Barta's bound for the XXZ model on a 9-site fragment of the triangular lattice

For 9 spins 1/2, H = Σ (−SᵢˣSⱼˣ − SᵢʸSⱼʸ + 2 SᵢᶻSⱼᶻ) over 12 bonds: 1–2, 1–3, 2–3, 3–5, 3–6, 4–5, 4–8, 5–6, 5–8, 6–7, 6–9, 7–9. Bound the lowest energy E with total Sᶻ = 1/2, and the step from E to the lowest energy with Sᶻ = 3/2.

Bounds are rounded outwards (lower ones down, upper ones up) unless marked “about”, and the stars' minima are rounded down. Errors and the step's range come from the printed bounds.

Every exchange element is −1/2, though the graph has odd loops, so E ≥ min Hψ/ψ for any ψ > 0 on the 126 configurations with 4 spins down. If a counts antiparallel bonds, ψ = 1 has Hψ/ψ = 6 − 1.5a. As a is at most 8 and averages 12×2×4×5/(9×8) = 20/3, −6 ≤ E ≤ −4.000.

Take ψ = tᵃ with t = 1.45. Exchanging an antiparallel bond's spins adds −½t^(the change in a) to the diagonal energy. The worst configuration at each a:
a | configurations | down spins of the worst | Hψ/ψ
8 | 63 | {1,3,4,7} | −2 − ½(7 + t⁻²) ≥ −5.738
6 | 42 | {1,3,5,6} | −½(5t² + 1) ≥ −5.757
4 | 21 | {1,2,3,4} | 2 − ½(t⁴ + t² + 2) ≥ −2.262
So E ≥ −5.757. Raising t worsens the row a = 6, and lowering it a = 8. Numerically, those values of a hold 5.9% and 94% of the true state's weight.

For comparison, a star of d bonds with Sᶻ = m has its lowest level at −Δ/4 − ½√((d+1)²/4 + (Δ² − 1)m²) if |m| ≤ (d − 1)/2, where Δ = 2 is the zz coupling. Its polarized states, at Δd/4, lie higher. H is half the sum of the stars of 2 and 4 bonds around every site, with the minima −0.5 − ½√(1.5² + 3×0.5²) and −0.5 − ½√(2.5² + 3×1.5²), so E ≥ ½(−6×1.367 − 3×2.303) = −7.5555.

The eigenvector certifies −5.44094 ≤ E ≤ −5.44093. Barta's and Rayleigh's bounds, each optimized, with parameters counted after symmetry and errors relative to that upper end:
  tᵃ (1 parameter): −5.739 (5.5%) and −5.284 (2.9%)
  a factor per bond and site (4 parameters): −5.481 (0.74%) and −5.4396 (0.024%)
  + pairs at distance 2 (4 parameters): −5.481 (0.74%) and −5.4396 (0.024%)
  + all pairs (4 parameters): −5.481 (0.74%) and −5.4396 (0.024%)
Rayleigh's best t is about 1.705, and at its unrounded value Barta's bound is about −7.8.

With 3 spins down, such functions give [−4.938, −4.77347]. So by them alone the step lies between −4.938 + 5.4396 = 0.5016 and −4.77347 + 5.481 = 0.70753. That sector's eigenvector certifies [−4.77399, −4.77398], and the two eigenvectors narrow the difference to [0.66694, 0.66696].